The inverse-distance sum at Cl in chlorosilane from energy bounds alone

Chlorosilane, H₃SiCl, has Si–Cl in that order along the threefold axis z, and one H in the yz plane. It has Si–H = 1.49 Å, Si–Cl = 2.08 Å and ∠HSiCl = 109°. Ĥ is the Coulomb Hamiltonian of 14 electrons (20 more are frozen) in 9 orbitals: 7a₁² 8a₁² 3e⁴ 9a₁² 4e⁴ of Hartree–Fock (RHF) in cc-pVDZ, and the lowest 2 of the 4 virtual combinations closest to the STO-3G space. Its rounded integrals define a finite-basis problem, not the continuum one. Energies are in mEh, with totals counted from E(RHF) = −750.222 Eh. The Fock levels are 7a₁ −1095 (90% on Cl), 8a₁ −733 (50% on Si), 3e −527 (41% on H), 9a₁ −526 (67% on Cl), 4e −450 (71% on Cl), 10a₁ 288 (67% on Si) and 11a₁ 426 (54% on Si). Percentages are uncertified weights of orbitals on sets of like atoms and, below, of vectors in excitations i → a of the RHF determinant (only the largest are listed).

ψ is the lowest of 302 ¹A′ states (in Cs), and A is the inverse-distance sum at Cl, Σ1/r over the active electrons, with r measured from the Cl nucleus (in a₀⁻¹). Operators are projected on these states. Enclose ⟨A⟩ in ψ from the concavity of the lowest energy of Ĥ + λA, using a sharp floor under the second level and these trial states, found anew at each λ in fixed orbitals: Ritz vectors in the Hartree–Fock determinant's Krylov spaces. Bounds are rounded outwards. Widths are taken from the printed bounds; other table entries, intermediate steps and diagnostics use unrounded values.

As exceptions, the worked example's bounds on ⟨A⟩, its δ, each λ* and ratios quoted in the text come from the printed numbers. The Ritz bound U is rounded up, and Temple's L down.

Shell by shell, RHF gives 2×0.8252 (7a₁) + 2×0.2946 (8a₁) + 4×0.3409 (3e) + 2×0.5876 (9a₁) + 4×0.5628 (4e) ≈ 7.030. A's spectrum lies between A₋ = 5 and A₊ = 7.64. With ψ as a trial state, the lowest ¹A′ level of Ĥ + λ(A − 7.03) obeys E₀(λ) ≤ E₀(0) + λ(⟨A⟩ − 7.03). So ⟨A⟩ is enclosed by a Ritz bound U ≥ E₀(0) and Temple's L = E − σ²/(β − E) ≤ E₀(±λ), where E and σ are a trial state's mean energy and spread. β is the second level (at λ = 0, 90% 4e → 10a₁) rounded down, and is proved by an untimed Cholesky factorization after lifting the lowest state. λ is in mEh per a₀⁻¹.

Krylov 4 (4 functions) has U = −15.253. At λ = 20, L = −15.4863 − 9.5333²/(397 + 15.4863) ≈ −15.707, so ⟨A⟩ ≥ 7.03 + (−15.707 + 15.253)/20 ≈ 7.007. At λ = −20, L = −15.1511 − 7.1288²/(402 + 15.1511) ≈ −15.273, so ⟨A⟩ ≤ 7.03 + (−15.253 + 15.273)/20 ≈ 7.031.
λ | E | σ | β | L | ⟨A⟩
−100 | −15.995 | 9.17 | 407 | −16.195 | ≤ 7.040
−50 | −15.234 | 6.68 | 404 | −15.341 | ≤ 7.032
−20 | −15.151 | 7.13 | 402 | −15.273 | ≤ 7.031
−10 | −15.186 | 7.59 | 401 | −15.325 | ≤ 7.038
−5 | −15.216 | 7.86 | 400 | −15.365 | ≤ 7.053
0 | −15.254 | 8.16 | 400 | −15.415 | –
5 | −15.300 | 8.48 | 399 | −15.474 | ≥ 6.985
10 | −15.354 | 8.81 | 399 | −15.542 | ≥ 7.001
20 | −15.486 | 9.53 | 397 | −15.707 | ≥ 7.007
50 | −16.085 | 11.8 | 394 | −16.428 | ≥ 7.006
100 | −17.766 | 15.4 | 388 | −18.353 | ≥ 6.999

Summed over excited states, the uncertified curvature −E₀″(0) is χ = 2×0.279²/559 (95% 9a₁ → 10a₁) + 2×0.158²/1021 (77% 7a₁ → 10a₁) + … ≈ 0.000339. If the uncertainty δ = U − L(0) = 0.162 and χ stayed constant, ±λ would give a width of 2δ/λ + χλ, which is least, 0.021, at λ* = √(0.324/0.000339) ≈ 31. Of the actual 0.024, rounding aside, about 51% comes from the errors of L, 29% from curvature and the rest from the error of U. Upper bounds E cannot replace L: doing so at λ = ±2 would claim [7.02132, 7.02197], and miss the true 7.02072.

For each trial space, trying round λ in a range set by λ*, the excitation gap and A's spread, and with the width in units of 0.00885, the distance from RHF's 7.02957 to the uncertified true 7.02072:
trial | dimension | ms each | δ | λ* | best λ tried | lower | upper | width
RHF | 1 | <0.1 | 56 | 570 | ±500 | 6.69 | 7.36 | 76
Krylov 2 | 2 | 0.2 | 3.5 | 140 | ±100 | 6.96 | 7.08 | 14
Krylov 4 | 4 | 0.3 | 0.16 | 31 | ±20 | 7.007 | 7.031 | 2.7
Krylov 6 | 6 | 0.4 | 0.014 | 9.1 | ±10 | 7.0174 | 7.0236 | 0.70
Krylov 8 | 8 | 0.5 | 0.00091 | 2.3 | ±2 | 7.0199 | 7.0216 | 0.19

From Krylov 4 to Krylov 8, δ shrinks 180-fold and the width 14-fold. The RHF value, 7.02957, is first excluded by Krylov 6, and Krylov 8 proves that correlation in this space lowers ⟨A⟩ by 0.0079 to 0.0097 a₀⁻¹. Of the uncertified shift, −0.00885, changes of occupation (chiefly 8a₁ −0.004, 3e −0.004, 9a₁ −0.010, 10a₁ +0.013 and 11a₁ +0.009) supply −0.00284. The other −0.00601 is off-diagonal, A_pq times the density matrix, with its largest terms from 9a₁–10a₁ (2×0.212×(−0.0158) ≈ −0.0067) and 3e–4e (4×0.231×0.00154 ≈ 0.0014).

Varying Si–Cl, with new orbitals but λ kept near its best value above, Krylov 8 gives:
Si–Cl | RHF value | β − U | δ | λ | lower | upper
1.80 Å | 7.2381 | 564 | 0.00017 | ±1 | 7.23390 | 7.23453
2.08 Å | 7.0296 | 415 | 0.00091 | ±2 | 7.0199 | 7.0216
2.40 Å | 6.8566 | 281 | 0.0073 | ±5 | 6.8341 | 6.8392
2.80 Å | 6.7006 | 175 | 0.047 | ±10 | 6.650 | 6.666
3.30 Å | 6.5637 | 105 | 0.26 | ±10 | 6.448 | 6.510

So ⟨A⟩ falls at each step from 1.80 Å to 3.30 Å.